Local-energy lower bounds in the S sector of charges −2, −1, +3 with masses 4, 1, ∞

Particles 1, 2 and 3 have charges −2, −1, +3 and masses 4, 1, ∞, and move in continuous space. With ħ = 1,
H = p₁²/8 + p₂²/2 − 6/r₁ − 3/r₂ + 2/r₁₂,
where r₁ and r₂ are measured from particle 3.
The S sector has L = 0 and even parity. Its continuum starts at E∞ = −72, the 1s energy of the pair (1, 3). Bound the bottom E₁ of its spectrum from below without knowing any higher level, with gaps relative to the binding energy B = E∞ − E₁.

Bounds and the final range are rounded outwards (lower ends down, upper ends up). Gaps come from the printed numbers.

Barta's inequality. Take φ = exp(−S), which needn't be normalizable. Writing ψ = φf gives ⟨H⟩ = ∫ |φ|² Σᵢ|∇ᵢf|²/(2mᵢ) + ⟨Hφ/φ⟩, so E₁ is at least the infimum of the local energy Hφ/φ = V + Σᵢ(ΔᵢS − |∇ᵢS|²)/(2mᵢ). The poles of the potential V cancel if S's slope in each distance is exactly that pair's reduced mass times its attraction, here 4 × 6, 1 × 3 and −0.8 × 2. That gives S₀ = 24r₁ + 3r₂ − 1.6r₁₂ and, with θᵢ the angle at particle i,
Hφ/φ = −78.1 + 9.6 cos θ₁ + 4.8 cos θ₂.
This is least on a straight line, since a stationary triangle would need all three cosines' coefficients to share a strict sign. With particle 1, 2 or 3 in the middle it is −82.9, −73.3 or −63.7, so E₁ ≥ −82.9. Dropping the repulsion gives −76.5, which is better. From above, 111 Hylleraas terms give E₁ ≤ −72.50890, which sets the scale B ≈ 0.5089.

Cubic corrections. Take S = S₀ + P/(ℓ² + r₁² + r₂²) with ℓ = 0.1, where the cubic P leaves those slopes unchanged wherever two particles meet. Hφ/φ is concave in P, so the best P solves a convex problem. Its terms were dropped one at a time, always the one least missed on a sample of triangles. The table admits them in the reverse order, and gives the best bound so far:
term added | E₁ ≥ | gap/B
r₂(r₁² − r₁₂²) | −82.9 | 20
r₂² | −79.32 | 13
r₁³ | −74.72 | 4.3
r₁² | −74.43 | 3.8
r₂³ | −73.431 | 1.8
[r₁r₂(r₁ + r₂ − r₁₂) + r₁₂(r₁² + r₂²)/2] | −73.353 | 1.7
r₁₂³ | −73.026 | 1.0
r₁(r₂² − r₁₂²) | −72.898 | 0.76
r₁₂² | −72.877 | 0.72
r₁₂(r₁² − r₂²) | −72.877 | 0.72
With all the terms, ℓ = 0.05 gives −73.027, ℓ = 0.3 gives −73.118, ℓ = 0.6 gives −73.87 and ℓ = 1 gives −74.68.

Certificates. Clearing denominators turns Hφ/φ − E into a polynomial of degree 11, and its Bernstein coefficients are checked to be nonnegative on boxes of size and shape that cover all triangles, however large. With P's coefficients rounded, which can cost a little,
P = 0.3r₂² − 1.1r₂(r₁² − r₁₂²) proves E₁ ≥ −79.44;
P = 0.043r₂² − 1.7r₁³ − 0.82r₂(r₁² − r₁₂²) proves E₁ ≥ −74.76;
P = 0.332r₁² + 0.2081r₂² − 2.164r₁³ − 1.12r₂³ − 0.3916r₁₂³ − 1.261r₂(r₁² − r₁₂²) + 0.4999[r₁r₂(r₁ + r₂ − r₁₂) + r₁₂(r₁² + r₂²)/2] proves E₁ ≥ −73.033. On a few triangles, the local energy of S₀ compares as follows with that for the last P, whose three parts use the unrounded slopes:
r₁, r₂, r₁₂ | Hφ/φ for S₀ | S's three slopes | V | terms linear in S | quadratic term | Hφ/φ
0.03, 0.06, 0.06 | −71.50 | 24.6, 3.79, −1.25 | −216.67 | 241.18 | −77.55 | −53.04
0.03, 0.06, 0.09 | −63.70 | 24.5, 4.13, −1.30 | −227.78 | 254.50 | −71.25 | −44.53
0.03, 0.15, 0.18 | −63.70 | 23.9, 2.69, −0.593 | −208.8889 | 207.4035 | −70.1778 | −71.6632
0.06, 0.03, 0.03 | −73.30 | 24.5, 3.39, −1.50 | −133.33 | 150.04 | −78.18 | −61.47
0.06, 0.09, 0.12 | −67.30 | 23.8, 3.53, −1.11 | −116.67 | 120.32 | −69.96 | −66.31
0.09, 0.12, 0.15 | −68.50 | 23.2, 3.18, −1.01 | −78.33 | 76.13 | −66.62 | −68.82
0.15, 0.06, 0.12 | −70.72 | 22.4, 3.43, −1.51 | −73.33 | 74.40 | −63.84 | −62.77
0.18, 0.24, 0.3 | −68.50 | 22.2, 2.95, −0.832 | −39.17 | 35.75 | −61.89 | −65.31

What holds the cubic bound down at ℓ = 0.1. The dual optimum (uncertified) is a distribution over the triangles where Hφ/φ is least. Each row merges nearby triangles and shows the heaviest:
weight | r₁, r₂, r₁₂
78% | infinitely large, as ≈ 0 : 1.00 : 1.00 (flat)
17% | 0.060, 0.187, 0.217
3% | 0.026, 0.162, 0.136 (flat)
1% | infinitely large, as 1.00 : 1.00 : ≈ 0 (flat)
1% | 0.0639, 0.0876, 0.0237 (flat)
< 1% | all others

Higher degrees. Take S = S₀ + P/(ℓ² + r₁² + r₂²)ⁿ, with P of degree 2n + 1 and ℓ from a coarse scan:
n | coefficients | ℓ | E₁ ≥ | gap/B | seconds
1 | 10 | 0.1 | −72.877 | 0.72 | 1
2 | 40 | 0.1 | −72.5356 | 0.052 | 8
3 | 98 | 0.2 | −72.51359 | 0.0092 | 60
So −72.51359 ≤ E₁ ≤ −72.50890. The binding energy lies between 0.50890 and 0.51359.